Klein–Gordon levels of a spinless particle in the Pöschl–Teller well, from both sides

In the continuum in three dimensions (ħ = c = 1, unit mass), (E − V)²ψ = (1 − ∇²)ψ with V = −1.2 sech²(0.25r). Bound the lowest positive E for ℓ = 0, ℓ = 1 and ℓ = 2. Errors are relative to the binding energy 1 − E.

Bounds are rounded outwards (lower ones down, upper ones up). Errors come from the printed numbers.

In each sector, and for any φ(r), completing a square gives 1 − ∇² ≥ M = 1 + φ′ + (2ℓ + 2)φ/r − φ². A solution needs (E − V)² ≥ M somewhere, and V ≤ 0, so E ≥ inf L with L = V + √M. From above, a trial energy E < 1 is at or above the level once ⟨(E − V)²⟩ ≥ 1 + ⟨p²⟩ in some state, so any reduced radial function u gives E ≤ ⟨V⟩ + √(1 + ⟨p²⟩ − ⟨V²⟩ + ⟨V⟩²). From a simple start, and with coefficients from convex optimization, each step adds the term that does best and can be rounded and proved in interval arithmetic, with near ties going to the shorter formula. A few of the others, picked by rank, are compared with it, using unrounded and uncertified optima. The tables give L at a few radii, the lower bound's error, and the time to round and prove it. Errors are measured from the middle of a validated node count's interval.

Take ℓ = 0.
1. With φ = 0.6, M = 1.2/r + 0.64 and L ≥ 0.152, tightest at r ≈ 1.6.
2. Adding r/(25 + r²) removes 97% of the error. That gain would be 85% as large with r e^(−0.2r) and 22% with 1/(5 + r). The constant drops out. With φ = 9.7r/(25 + r²), M = 1 + 29.1/(25 + r²) − 113.49r²/(25 + r²)² and L ≥ 0.266, tightest at r ≈ 2.1.
3. Adding r/√(25 + r²) removes 94% of the error. That gain would be 44% as large with r/(4 + r²) and under 1% with e^(−2r). With φ = 8.23r/(25 + r²) + 0.2844r/√(25 + r²), M = 1 + 0.8532/√(25 + r²) + 24.69/(25 + r²) − 0.08088336r²/(25 + r²) − 4.965624r²/(25 + r²)^(3/2) − 84.1929r²/(25 + r²)² and L ≥ 0.26906, tightest at r ≈ 1.0 and 3.0.
A node count gives 0.2692613 < E < 0.2692614.
step | L(0.4) | L(1) | L(1.8) | L(2.8) | L(4) | error | time
1 | 0.720 | 0.228 | 0.157 | 0.272 | 0.466 | 16% | 20 ms
2 | 0.2707 | 0.2689 | 0.2663 | 0.2684 | 0.2895 | 0.45% | 50 ms
3 | 0.26908 | 0.26906 | 0.26911 | 0.26908 | 0.27055 | 0.028% | 0.1 s
u = r e^(−0.67r) has ⟨p²⟩ = 0.4489, ⟨V⟩ ≈ −0.8822 and ⟨V²⟩ ≈ 0.8400, so the root is about 1.1778 and E ≤ 0.296 (3.7%). u = r e^(−1.22√(r² + 9)) has ⟨p²⟩ ≈ 0.4560310, ⟨V⟩ ≈ −0.9220294 and ⟨V²⟩ ≈ 0.8869029, so the root is about 1.1913296 and E ≤ 0.269301 (0.0054%). The Schrödinger level, near 0.3047 with its rest mass, is too high by about 4.8%.

Take ℓ = 1.
1. With φ = 0.8, M = 3.2/r + 0.36 and L ≥ 0.446, tightest at r ≈ 2.3.
2. Adding r/(25 + r²) removes 94% of the error. That gain would be 86% as large with r e^(−0.2r). The constant drops out. With φ = 10r/(25 + r²), M = 1 + 50/(25 + r²) − 120r²/(25 + r²)² and L ≥ 0.5226, tightest at r ≈ 2.5.
3. Adding r/√(100 + r²) removes 96% of the error. That gain would be 97% as large with r/(100 + r²). With φ = 9.08r/(25 + r²) + 0.3393r/√(100 + r²), M = 1 + 1.6965/√(100 + r²) + 45.4/(25 + r²) − 0.11512449r²/(100 + r²) − 6.161688r²/((25 + r²)√(100 + r²)) − 0.3393r²/(100 + r²)^(3/2) − 100.6064r²/(25 + r²)² and L ≥ 0.52741, tightest at r ≈ 1.8 and 3.9.
A node count gives 0.527628 < E < 0.527629.
step | L(0.9) | L(1.7) | L(2.5) | L(3.7) | L(5) | error | time
1 | 0.838 | 0.491 | 0.450 | 0.543 | 0.664 | 17% | 30 ms
2 | 0.5295 | 0.5251 | 0.5226 | 0.5295 | 0.5579 | 1.1% | 60 ms
3 | 0.52765 | 0.52742 | 0.52749 | 0.52742 | 0.52896 | 0.046% | 0.1 s
u = r² e^(−0.83r) has ⟨p²⟩ = 0.6889, ⟨V⟩ ≈ −0.7309 and ⟨V²⟩ ≈ 0.5998, so the root is about 1.2741 and E ≤ 0.544 (3.5%). u = r² e^(−1.16√(r² + 6.25)) has ⟨p²⟩ ≈ 0.707411, ⟨V⟩ ≈ −0.760347 and ⟨V²⟩ ≈ 0.625910, so the root is about 1.288266 and E ≤ 0.52792 (0.062%).

Take ℓ = 2.
1. With φ = 0.74, M = 4.44/r + 0.4524 and L ≥ 0.661, tightest at r ≈ 2.5.
2. Adding r/(25 + r²) removes 94% of the error. That gain would be 93% as large with r e^(−0.2r). The constant drops out. With φ = 10.2r/(25 + r²), M = 1 + 71.4/(25 + r²) − 124.44r²/(25 + r²)² and L ≥ 0.7429, tightest at r ≈ 3.5.
3. Adding r/√(100 + r²) removes 95% of the error. That gain would be 99% as large with r/(10 + r). With φ = 9.35r/(25 + r²) + 0.2587r/√(100 + r²), M = 1 + 1.8109/√(100 + r²) + 65.45/(25 + r²) − 0.06692569r²/(100 + r²) − 4.83769r²/((25 + r²)√(100 + r²)) − 0.2587r²/(100 + r²)^(3/2) − 106.1225r²/(25 + r²)² and L ≥ 0.74757, tightest at r ≈ 2.4 and 4.6.
A node count gives 0.747826 < E < 0.747827.
step | L(1) | L(2.3) | L(3.3) | L(4.6) | L(7) | error | time
1 | 1.084 | 0.667 | 0.692 | 0.793 | 0.906 | 34% | 30 ms
2 | 0.7593 | 0.7480 | 0.7432 | 0.7475 | 0.7861 | 2.0% | 50 ms
3 | 0.74844 | 0.74758 | 0.74770 | 0.74757 | 0.75326 | 0.10% | 0.1 s
u = r³ e^(−0.92r) has ⟨p²⟩ = 0.8464, ⟨V⟩ ≈ −0.58070 and ⟨V²⟩ ≈ 0.39895, so the root is about 1.33591 and E ≤ 0.7553 (3.0%). u = r³ e^(−1.17√(r² + 6.25)) has ⟨p²⟩ ≈ 0.877307, ⟨V⟩ ≈ −0.604080 and ⟨V²⟩ ≈ 0.414157, so the root is about 1.352059 and E ≤ 0.74798 (0.061%).

Without the node counts, the best bounds above put the steps from one of these levels to the next between 0.25810 and 0.25886, and between 0.21965 and 0.22057.